Casimir bounds for Ni₆ as a centred wheel with 5 spokes

All 6 sites are Ni²⁺ (s = 1). H = Σ J Sᵢ·Sⱼ over 10 bonds (model values, cm⁻¹):
J = 12 on 1–2
J = 10 on 1–5, 1–6, 2–3, 2–6, 3–4, 3–6, 4–5, 5–6
J = 8 on 4–6
Bound E₀, the lowest of its 729 energies, by splitting H into solvable pieces.

Bounds are rounded outwards (lower ones down, upper ones up). Gaps, the slack and its shares come from the printed numbers.

If H is a sum of pieces, E₀ is at least the sum of their lowest eigenvalues. S(A) sums the spins on the sites A, so S(A)² = Σ s(s+1) + 2Σ Sᵢ·Sⱼ. Two such spins of sizes a and b, coupled to c (written a ⊗ b → c), have S(A)·S(B) = [c(c+1) − a(a+1) − b(b+1)]/2. Images are under (1 2)(3 5).

Minimizing each bond, E₀ ≥ −12×1×(1 + 1) − 8×10×1×(1 + 1) − 8×1×(1 + 1) = −200. That would need S₆·S(1…5) = −5×2 = −10, below its minimum −6.

A star is a site with some of its neighbours. A linear program shares the couplings among stars:
  4 S₆·S(1,2,3,5) ≥ −4×1×(4 + 1) = −20
  6 S₁·S(2,5,6) ≥ −6×1×(3 + 1) = −24; likewise S₂·S(1,3,6)
  4 S₃·S(2,4,6) ≥ −4×1×(3 + 1) = −16; likewise S₅·S(1,4,6)
  6 S₄·S(3,5,6) ≥ −6×1×(3 + 1) = −24
  2 S₆·S(3,4,5) ≥ −2×1×(3 + 1) = −8
Pairs in several pieces get their full J: 2×6 = 12 on 1–2; 6 + 4 = 10 on 1–5, 1–6, 3–4; 2×4 + 2 = 10 on 3–6; 6 + 2 = 8 on 4–6 (and pairs equivalent by symmetry). So E₀ ≥ −20 − 2×24 − 2×16 − 24 − 8 = −132. No weights do better: ⟨Sᵢ·Sⱼ⟩ = −2 on 1–2; −1 on 1–5, 1–6, 2–3, 2–6, 4–6; −1.5 on 3–4, 3–6, 4–5, 5–6 obeys all such inequalities at this energy. But it makes S(1,2,6)² = 6 + 2×(−2 − 2×1) = −2, below its minimum 0.

Adding triangles:
  4 S₁·S(2,5) ≥ −4×1×(2 + 1) = −12; likewise S₂·S(1,3)
  2 S(1,2,6)² ≥ 0
  3 S(1,5,6)² ≥ 0; likewise S(2,3,6)²
  2 S(3,4,6)² ≥ 0; likewise S(4,5,6)²
  6 S₄·S(3,5) ≥ −6×1×(2 + 1) = −18
Pairs in several pieces get their full J: 3×4 = 12 on 1–2; 6 + 4 = 10 on 1–5, 1–6, 3–4, 3–6; 2×4 = 8 on 4–6 (and pairs equivalent by symmetry). Subtract the squares' s(s+1) terms, 36×2 = 72. So E₀ ≥ −2×12 − 18 − 72 = −114. Bicliques such as S(1,3)·S(2,6) gain nothing.

S(A)², S(B)² and S(A)·S(B) commute, so mixed pieces are solvable too, bonded or not:
  6 S₁·S(2,5,6) + 1.5 S(2,5,6)² is least at 1 ⊗ 2 → 1: 6×(−3) + 1.5×6 = −9 [2 images]
  3 S₃·S(2,4,6) + 0.5 S(2,4,6)² is least at 1 ⊗ 3 → 2: 3×(−4) + 0.5×12 = −6 [2 images]
  6 S₄·S(3,5,6) + 2 S(3,5,6)² is least at 1 ⊗ 1 → 0: 6×(−2) + 2×2 = −8
  −S₁·S(3,4) + 0.5 S(3,4)² is least at 1 ⊗ 1 → 2: −1 + 0.5×2 = 0 [2 images]
  −2 S₃·S(1,5) + 0.5 S(1,5)² is least at 1 ⊗ 2 → 3: −2×2 + 0.5×6 = −1 [2 images]
Pairs in several pieces get their full J: 2×6 = 12 on 1–2; 3 − 1 − 2 = 0 on 1–3; 1 − 1 = 0 on 1–4; 6 + 3 + 1 = 10 on 1–5, 1–6, 3–4; 4 − 2×2 = 0 on 3–5; 4 + 2×3 = 10 on 3–6; 6 + 2×1 = 8 on 4–6 (and pairs equivalent by symmetry). Subtract the squares' s(s+1) terms, 22×2 = 44. So E₀ ≥ −2×9 − 2×6 − 8 − 2×1 − 44 = −84.

Any state's mean energy bounds E₀ from above. A collinear state with 2, 3, 5 down frustrates 1–6, 2–3, 4–6 and gives −12 − 6×10 + 8 + 2×10 = −44. In a coupled state Sᵢ acts as gᵢS(A) (projection theorem), with g = 1 at first. Joining A to B adds the energy K times the product S(A)·S(B), where K = Σ J gᵢgⱼ over the bonds between them:
  Align S(3,5) to 2: g = 1/2.
  Align S(4,6) to 2: g = 1/2, inner bonds 8×1 = 8.
  S₁ with S₂, 1 ⊗ 1 → 0: product (0 − 2 − 2)/2 = −2, K = 12, energy −24.
  S(3,5) with S(4,6), 2 ⊗ 2 → 0: product (0 − 6 − 6)/2 = −6, K = 4×10×(1/2)×(1/2) = 10, energy −60.
So E₀ ≤ 8 − 24 − 60 = −76, with S = 0.

method | certified E₀ | relative gap to −80.331
10 bonds | ≥ −200.000 | 149%
+ 46 stars | ≥ −132.000 | 64%
+ 5 triangles | ≥ −114.000 | 42%
+ 5 bicliques | ≥ −114.000 | 42%
9 pieces as above | ≥ −84.000 | 4.6%
SDP, ⟨O†O⟩ ≥ 0 for O linear in the spins (9 moments, <0.1 s) | ≥ −98.087 | 22%
SDP, O quadratic (75 moments, <0.1 s) | ≥ −81.786 | 1.8%
collinear | ≤ −44.000 | 45%
coupled | ≤ −76.000 | 5.4%
diagonalization (blocks ≤ 40, <0.1 s) | −80.332 to −80.331 | 0

Uncertified ⟨Sᵢ·Sⱼ⟩, averaged over images, in the ground state (coupled state in brackets): −1.815 (−2.000) on 1–2, −0.418 (0.000) on 1–5, −0.145 (0.000) on 1–6, −1.414 (−1.500) on 3–4, −1.333 (−1.500) on 3–6, 0.955 (1.000) on 4–6. The last split's slack, −80.331 + 84 = 3.669, divides among its pieces by how far their means in that state (from unrounded correlations) exceed their minima:
piece | mean | minimum | share with images
6 S₁·S(2,5,6) + 1.5 S(2,5,6)² | −8.375 | −9 | 34%
6 S₄·S(3,5,6) + 2 S(3,5,6)² | −7.01 | −8 | 27%
3 S₃·S(2,4,6) + 0.5 S(2,4,6)² | −5.75 | −6 | 14%
−2 S₃·S(1,5) + 0.5 S(1,5)² | −0.75 | −1 | 14%
−S₁·S(3,4) + 0.5 S(3,4)² | 0.21 | 0 | 11%

Diagonalization finds S = 0 for the ground state. It puts other total spins, led by 1, above −71.414, so at least 8.917 cm⁻¹ higher.